Relaxation rate of a birth–death process with inflow

A count n = 0, 1, 2, … rises by one at rate b(n) = 8 (inflow) and falls by one at rate d(n) = 3n + 40n/(n² + 1) (decay + substrate-inhibited removal). Bound the generator's gap Δ, with no cut-off on n.

Bounds are rounded outwards (lower ones down, upper ones up), and the constant B in Hardy's inequality is rounded up. Percentages come from the printed bounds.

For any observable f, the differences f(n+1) − f(n) decay under a tridiagonal matrix whose row n is −d(n), a(n) = b(n) + d(n+1), −b(n+1). Constants drop out, so its lowest level is Δ. A positive trial vector with successive ratios v(n) gives Chen's Barta-type bound Δ ≥ inf κ(n), κ = a(n) − d(n)/v(n−1) − b(n+1)v(n).
With v = 1, κ = (3n⁴ + 6n³ − 31n² − 34n + 46)/[(n² + 1)(n² + 2n + 2)], and runs 23, −1, −1, 7/17, 1.28, 1.79, …. Its least value is at n = 1, and gives no bound.
With v = 5/3, κ = (18n⁵ + n⁴ + 224n³ − 189n² − 154n + 530)/[15(n² + 1)(n² + 2n + 2)], and runs 53/3, 43/15, 37/15, 3.48, 4.51, 5.54, …. Its least value is at n = 2, so Δ ≥ 37/15.

From π(n+1)/π(n) = b(n)/d(n+1), the equilibrium π runs 0.65, 0.22, 0.082, 0.031, 0.012, 0.0041, …, with median 0. Hardy's inequality gives Δ ≥ 1/(4B), where B is the largest product of a tail's probability and the resistance Σ1/(πb) between it and the median. From the unrounded π, the largest is 0.0487 × 2.28 for n ≥ 3. So Δ ≥ 1/(4 × 0.112) ≥ 2.23.

To force κ ≥ x, take p(n) = b(n+1)v(n) from the pivots p(n) = a(n) − x − b(n)d(n)/p(n−1):
n | b | d | a | p at x = 5.3, rounded down | at 5.4, up
0 | 8 | 0 | 31 | 25.7 | 25.6
1 | 8 | 23 | 30 | 17.54 | 17.42
2 | 8 | 22 | 29 | 13.66 | 13.5
3 | 8 | 21 | 500/17 | 11.81 | 11.57
4 | 8 | 364/17 | 399/13 | 10.88 | 10.49
5 | 8 | 295/13 | 1202/37 | 10.5 | 9.781
6 | 8 | 906/37 | 34.6 | 10.64 | 9.173
7 | 8 | 26.6 | 480/13 | – | 8.325
8 | 8 | 376/13 | 1615/41 | – | 6.197
9 | 8 | 1287/41 | 4238/101 | – | −3.962
As p(6) ≥ (5/4)b(7), continue with v = 5/4. Then κ(7 + j) − 5.3 ≥ (6j⁵ + 179j⁴ + 2084j³ + 11361j² + 25950j + 11150)/[10(j² + 16j + 65)(j² + 14j + 50)] ≥ 0, so Δ ≥ 5.3. The pivot −3.962 shows that a finite block has a level at or below 5.4, so Δ ≤ 5.4.

The same two tests, with x optimized:
pivots kept | tail v | Δ ≥ | Δ ≤ | width over the best upper bound | seconds
2 | 5/3 | 2.46 | 17.0 | 271% | 0.2
4 | 13/8 | 4.51 | 8.23 | 69% | 0.2
6 | 13/10 | 5.317 | 6.08 | 14% | 0.1
9 | 7/6 | 5.3723 | 5.427 | 1.0% | 0.1
11 | 10/9 | 5.37467 | 5.3802 | 0.10% | 0.1
13 | 11/10 | 5.37472 | 5.37511 | 0.0073% | 0.1
15 | 11/10 | 5.37473 | 5.37476 | <0.001% | 0.1

So 5.37473 ≤ Δ ≤ 5.37476, a width of under 0.001% of the upper bound. Hardy reaches 41% of that bound, and v = 5/3 reaches 46%. The test function n has ⟨b⟩/Var n ≈ 8.00/0.884, about 1.68 times that bound (uncertified).